Three-spin clusters in a Heisenberg magnet on a graph of seven sites and twelve bonds

Site i has spin sᵢ and spin vector Sᵢ (ħ = 1). Enclose the lowest eigenvalue E₀ of
  (a) H = S₁·S₂ + S₁·S₃ + S₁·S₄ + 2S₂·S₅ + S₂·S₆ + S₃·S₄ + 4S₃·S₆ + 4S₃·S₇ + S₄·S₆ + 4S₄·S₇ + 2S₅·S₆ + 4S₆·S₇, with all spins 1/2
  (b) H = 4S₁·S₂ + 3S₁·S₃ + 4S₁·S₄ + 3S₂·S₅ + 3S₂·S₆ + S₃·S₄ + S₃·S₆ + 4S₃·S₇ + 4S₄·S₆ + 4S₄·S₇ + 3S₅·S₆ + S₆·S₇, with all spins 1/2

Bounds are rounded outwards (lower ones down, upper ones up). Percentages come from the rounded numbers as printed.

(a) Giving each term its own lowest eigenvalue, E₀ ≥ −39/2. On the doublets of three spins ½, the swaps 2Sᵢ·Sⱼ + ½ act as reflections in mirrors 60° apart. So a cluster with couplings u, v, w has the levels −(u + v + w)/4 ± R/2, with R² = u² + v² + w² − uv − uw − vw, and a quartet at (u + v + w)/4. Split H into these parts:
  (1/2)S₁·S₂ + (1/2)S₁·S₃ has R² = 1/4 + 1/4 − 1/4 = 1/4, minimum −1/2
  (1/2)S₁·S₂ + (1/2)S₂·S₅ has R² = 1/4, minimum −1/2
  (1/2)S₁·S₃ + (1/2)S₃·S₆ has R² = 1/4, minimum −1/2
  S₁·S₄ + 2S₄·S₇ has R² = 1 + 4 − 2 = 3, minimum −3/4 − √3/2
  (3/2)S₂·S₅ + S₂·S₆ + (3/2)S₅·S₆ has R² = 9/4 + 1 + 9/4 − 3/2 − 9/4 − 3/2 = 1/4, minimum −5/4
  S₃·S₄ + S₃·S₇ + S₄·S₇ has R² = 1 + 1 + 1 − 1 − 1 − 1 = 0, minimum −3/4
  (1/2)S₃·S₆ + (1/2)S₅·S₆ has R² = 1/4, minimum −1/2
  3S₃·S₆ + 3S₃·S₇ + 3S₆·S₇ has R² = 9 + 9 + 9 − 9 − 9 − 9 = 0, minimum −9/4
  S₄·S₆ + S₄·S₇ + S₆·S₇ has R² = 0, minimum −3/4
The shared terms add up: 1/2 + 1/2 = 1 for S₁·S₂, S₁·S₃; 1/2 + 3/2 = 2 for S₂·S₅; 1/2 + 1/2 + 3 = 4 for S₃·S₆; 2 + 1 + 1 = 4 for S₄·S₇; 3/2 + 1/2 = 2 for S₅·S₆; 1 + 3 = 4 for S₃·S₇; 3 + 1 = 4 for S₆·S₇. So E₀ ≥ −31/4 − √3/2 ≥ −8.6161.

For an upper bound, take −a + 3b, where a = (1,2)(3,6)(4,7), b = (2,5)(3,6)(4,7) are products of singlets (↑↓ − ↓↑)/√2, with the free spin up. Between two of them, Sᵢ·Sⱼ is −3/4 or 3/4 times the overlap if their bonds link i to j in an odd or even number of steps, and otherwise 0. So
  ⟨a|H|a⟩ = (3/4)(−1 − 4 − 4) = −27/4
  ⟨a|b⟩ = −1/2, ⟨a|H|b⟩ = (−3/8)(−1 − 2 − 4 − 4) = 33/8
  ⟨b|H|b⟩ = (3/4)(−2 − 4 − 4) = −15/2
and ⟨H⟩ = [−27/4 − 6·(33/8) + 9·(−15/2)]/[1 − 6·(−1/2) + 9] = −99/13 ≤ −7.6153.

Hence −8.6161 ≤ E₀ ≤ −7.6153, a gap of 13% of the trial energy's depth below the spectrum's mean (at 0). Numerically (uncertified) E₀ ≈ −7.7504, so the lower bound has 87% of the slack.

(b) Term by term, E₀ ≥ −105/4. Split H into these parts:
  4S₁·S₂ + 4S₁·S₄ has R² = 16 + 16 − 16 = 16, minimum −4
  3S₁·S₃ + 3S₃·S₇ has R² = 9 + 9 − 9 = 9, minimum −3
  3S₂·S₅ + 3S₂·S₆ + 3S₅·S₆ has R² = 0, minimum −9/4
  S₃·S₄ + S₃·S₆ + S₄·S₆ has R² = 0, minimum −3/4
  S₃·S₇ + S₄·S₇ has R² = 1 + 1 − 1 = 1, minimum −1
  3S₄·S₆ + 3S₄·S₇ + S₆·S₇ has R² = 9 + 9 + 1 − 9 − 3 − 3 = 4, minimum −11/4
Here 3 + 1 = 4 for S₃·S₇; 1 + 3 = 4 for S₄·S₆, S₄·S₇. So E₀ ≥ −55/4 = −13.75.

For an upper bound, take 3a + 2b + 2c − d, where a = (1,2)(3,7)(4,6), b = (1,4)(2,6)(3,7), c = (1,3)(2,6)(4,7), d = (1,4)(2,3)(6,7). So
  ⟨a|H|a⟩ = (3/4)(−4 − 4 − 4) = −9
  ⟨a|b⟩ = 1/2, ⟨a|H|b⟩ = (3/8)(−4 − 4 − 3 − 4 − 4) = −57/8
  ⟨a|c⟩ = 1/4, ⟨a|H|c⟩ = (3/16)(−4 − 3 − 4 − 3 + 1 − 1 − 4 − 4 − 4 + 1) = −75/16
  ⟨a|d⟩ = 1/4, ⟨a|H|d⟩ = (3/16)(−4 + 3 − 4 − 3 − 1 + 1 − 4 − 4 + 4 − 1) = −39/16
  ⟨b|H|b⟩ = (3/4)(−4 − 3 − 4) = −33/4
  ⟨b|c⟩ = 1/2, ⟨b|H|c⟩ = (3/8)(−3 − 4 − 3 + 1 − 4 − 4) = −51/8
  ⟨b|d⟩ = 1/2, ⟨b|H|d⟩ = (3/8)(−4 − 3 + 1 − 4 − 1) = −33/8
  ⟨c|H|c⟩ = (3/4)(−3 − 3 − 4) = −15/2
  ⟨c|d⟩ = 1/4, ⟨c|H|d⟩ = (3/16)(4 − 3 − 4 − 3 + 1 + 1 − 4 + 4 − 4 − 1) = −27/16
  ⟨d|H|d⟩ = (3/4)(−4 − 1) = −15/4
and ⟨H⟩ = [9·(−9) + 12·(−57/8) + 12·(−75/16) − 6·(−39/16) + 4·(−33/4) + 8·(−51/8) − 4·(−33/8) + 4·(−15/2) − 4·(−27/16) − 15/4]/[9 + 12·(1/2) + 12·(1/4) − 6·(1/4) + 4 + 8·(1/2) − 4·(1/2) + 4 − 4·(1/4) + 1] = −2421/212 ≤ −11.4198.

Hence −13.75 ≤ E₀ ≤ −11.4198, a gap of 20% of the trial energy's depth below the spectrum's mean (at 0). Numerically E₀ ≈ −11.6490, so the lower bound has 90% of the slack.